Is the CCSD density matrix that of any state? Singlet PH₂⁺ with H1–P–H2 at 135°, (6e, 6o)

The model geometry, chosen for the singlet, is C2v, with these bond lengths in Å: each P–H 1.44. Angle: H1–P–H2 92°. From there the angle H1–P–H2 is set to 135°. H is the Coulomb Hamiltonian of 6 electrons in the 6 natural orbitals of a ¹A₁ CASSCF/def2-TZVP solution, with 5 inner orbitals (3 a₁, 1 b₁, 1 b₂) kept full. This finite model is defined by its integrals in double precision, and its lower bounds say nothing about the continuum.

Orbitals (C2v labels; main atomic weights):
1 (a₁): σ(P–H); P 3s 48%, H 1s 35%
2 (b₂): σ(P–H); P 3p 50%, H 1s 46%
3 (a₁): on P; P 3p 63%, P 3s 31%
4 (b₁): P 3pπ
5 (a₁): σ*(P–H); H 1s 55%, P 3p 23%
6 (b₂): σ*(P–H); H 1s 51%, P 3p 44%

The determinant Φ with occupations |222000⟩ lies at −341.4922 hartree. E is H's lowest singlet eigenvalue, in millihartree (mEh) from there, and −E will be called the correlation energy. Which positivity conditions do the CCSD moments break, and does that take the CCSD energy below E?

Energy bounds are rounded outwards (lower ones down, upper ones up), and the Hartree–Fock, MP2, CCSD and CCSD(T) energies towards E. The bounds' gaps, and the percentages that follow, come from the printed numbers.

⟨H⟩ is linear in the one- and two-electron density matrices (the moments), so its minimum under conditions that every state obeys is a lower bound, here certified in interval arithmetic. The minimizing moments are called the optimum. With annihilators a, occupations n = a†a and their total N, ⟨B†B⟩ ≥ 0 for any linear combination B of monomials aa (D), a†a† (Q) or a†a (G). For aaa (T1) or a†aa (T2), the three-electron terms cancel in ⟨B†B + BB†⟩ ≥ 0. The moments are spin-invariant, and obey the sum rules ⟨X(N − 6)⟩ = ⟨XS_z⟩ = 0 for X = 1 or a†a.

Full CI (56 ¹A₁ functions) gives a state Ψ with the leading weights |222000⟩ 0.909, |220200⟩ 0.060, |112011⟩ 0.0068, |202020⟩ 0.0056, |022020⟩ 0.0044, |211011⟩ 0.0040. Ψ proves E ≤ −66.199 and is numerically exact, so a lower bound's gap to that is its own slack. MP2, CCSD (iterated from the CISD amplitudes) and CCSD(T) are floating-point values for the same H, on the restricted Hartree–Fock solution that Φ relaxes to. Its HOMO–LUMO gap is 0.48 hartree. In mEh from Φ, it lies at −0.318, MP2 at −36.108, CCSD at −65.965 and CCSD(T) at −66.112.

The CCSD moments are symmetrized matrix elements between its left (Λ) and right states. They obey the sum rules and give its energy, but since the two states differ, squares need not be positive. Like the optima, they are uncertified. In this selection, n with no arrow counts both spins, and S is an orbital's spin.
rounded mean of | Ψ | CCSD | DQG+T1+T2 | DQG
n₁ | 1.977 | 1.977 | 1.977 | 1.971
n₂ | 1.971 | 1.972 | 1.971 | 1.970
n₃ | 1.867 | 1.869 | 1.867 | 1.854
n₄ | 0.125 | 0.123 | 0.126 | 0.138
n₅ | 0.040 | 0.040 | 0.041 | 0.044
n₆ | 0.019 | 0.019 | 0.019 | 0.022
a†₄↑a†₄↓a₃↓a₃↑ | −0.239 | −0.237 | −0.239 | −0.246
a†₅↑a†₅↓a₂↓a₂↑ | −0.077 | −0.076 | −0.077 | −0.072
a†₅↑a†₅↓a₁↓a₁↑ | −0.068 | −0.068 | −0.068 | −0.076
S₅·S₆ | −0.008 | −0.008 | −0.008 | −0.007
S₁·S₂ | −0.005 | −0.005 | −0.005 | −0.003

An eigenvalue is the least value of a condition's mean square over B with coefficients of norm 1. For the CCSD moments:
condition | eigenvalue | its operator B
D | −0.00006 | 0.78 a₆↓a₆↑ − 0.58 a₄↓a₄↑ + 0.19 a₅↓a₅↑ − 0.12 a₃↓a₃↑ + …
Q | −0.00012 | 0.66 a†₁↑a†₁↓ + 0.48 a†₂↑a†₂↓ − 0.41 a†₁↑a†₃↓ + 0.41 a†₁↓a†₃↑ + …
G | −0.00010 | 0.62 a†₁↑a₅↓ − 0.57 a†₂↑a₆↓ − 0.53 a†₃↑a₅↓ + …
T1 | above −10⁻⁵ | –
T2 | −0.00053 | 0.49 n₄↑a₃↑ + 0.49 n₄↓a₃↑ − 0.26 a†₃↓a₄↓a₄↑ − 0.21 a†₅↑a₆↑a₂↑ + 0.20 n₅↓a₃↑ + …

CCSD violates Q, for example on orbitals 1, 2 [σ(P–H)] and 5, 6 [σ*(P–H)]. Take B₁ = a†₅↑a†₆↓, B₂ = a†₅↓a†₆↑ and B₃ = a†₁↑a†₂↓.
rounded mean of | Ψ | CCSD
B₁†B₁ = (1−n₅↑)(1−n₆↓) = 1 − n₅↑ − n₆↓ + n₅↑n₆↓ | 0.975951 | 0.976115
B₂†B₂ = (1−n₅↓)(1−n₆↑) = 1 − n₅↓ − n₆↑ + n₅↓n₆↑ | 0.975951 | 0.976115
B₃†B₃ = (1−n₁↑)(1−n₂↓) = 1 − n₁↑ − n₂↓ + n₁↑n₂↓ | 0.003762 | 0.003645
B₁†B₂ = a₆↓a₅↑a†₅↓a†₆↑ = a†₅↓a†₆↑a₆↓a₅↑ | −0.005311 | −0.005375
B₁†B₃ = a₆↓a₅↑a†₁↑a†₂↓ = a†₁↑a†₂↓a₆↓a₅↑ | 0.045202 | 0.045215
B₂†B₃ = a₆↑a₅↓a†₁↑a†₂↓ = a†₁↑a†₂↓a₆↑a₅↓ | −0.039267 | −0.039396
For B = 5B₁ − 4B₂ − 103B₃, the last column gives ⟨B†B⟩ = 25×0.976115 + 16×0.976115 + 10609×0.003645 + 40×0.005375 − 1030×0.045215 − 824×0.039396 = −0.128234, against 1.223421 in Ψ.

CCSD violates G, for example on orbitals 1 [σ(P–H)], 3 [on P] and 4 [P 3pπ]. Take B₁ = a†₄↓a₃↓, B₂ = a†₄↓a₁↓ and B₃ = a†₁↑a₄↑.
rounded mean of | Ψ | CCSD
B₁†B₁ = n₃↓(1−n₄↓) = n₃↓ − n₃↓n₄↓ | 0.93265 | 0.93362
B₂†B₂ = n₁↓(1−n₄↓) = n₁↓ − n₁↓n₄↓ | 0.92733 | 0.92772
B₃†B₃ = (1−n₁↑)n₄↑ = n₄↑ − n₁↑n₄↑ | 0.00151 | 0.00089
B₁†B₂ = (1 − n₄↓)a†₃↓a₁↓ | −0.00610 | −0.00635
B₁†B₃ = a†₃↓a₄↓a†₁↑a₄↑ = a†₁↑a†₃↓a₄↓a₄↑ | 0.02386 | 0.02484
B₂†B₃ = a†₁↓a₄↓a†₁↑a₄↑ = a†₁↑a†₁↓a₄↓a₄↑ | −0.01594 | −0.01570
For B = 2B₁ − B₂ − 67B₃, the last column gives ⟨B†B⟩ = 4×0.93362 + 0.92772 + 4489×0.00089 + 4×0.00635 − 268×0.02484 − 134×0.01570 = −0.07811, against 2.93028 in Ψ.

The lower bounds L are:
conditions | L | gap over −E | seconds
DQ | −115.329 | 74% | 0.03
DQG | −71.375 | 7.8% | 0.05
DQG+T1 | −67.430 | 1.9% | 0.09
DQG+T1+T2 | −66.235 | 0.054% | 0.3
Each comes with an identity ⟨H⟩ − L = a sum of squares, which holds for any moments that obey the sum rules. Split by condition, the certificates found give, in mEh:
certificate | moments | D | Q | G | T1 | T2 | rounding | ⟨H⟩ − L
DQ | Ψ | 27.428 | 21.700 | – | – | – | 0.002 | 49.130
DQ | CCSD | 27.806 | 21.557 | – | – | – | 0.001 | 49.364
DQG | Ψ | 0.784 | 1.054 | 3.337 | – | – | 0.001 | 5.176
DQG | CCSD | 0.780 | 1.161 | 3.469 | – | – | 0.000 | 5.410
DQG+T1 | Ψ | 0.021 | 0.098 | 0.475 | 0.635 | – | 0.002 | 1.231
DQG+T1 | CCSD | 0.050 | 0.140 | 0.577 | 0.697 | – | 0.001 | 1.465
DQG+T1+T2 | Ψ | 0.003 | 0.001 | 0.003 | 0.001 | 0.025 | 0.003 | 0.036
DQG+T1+T2 | CCSD | 0.012 | 0.007 | 0.008 | 0.002 | 0.241 | 0.000 | 0.270

CCSD is at least 0.234 mEh above E (about 0.35% of −E), although no state has its moments. CCSD(T) is at least 0.087 mEh above E (about 0.13% of −E). MP2 is at least 30.091 mEh above E (about 45% of −E).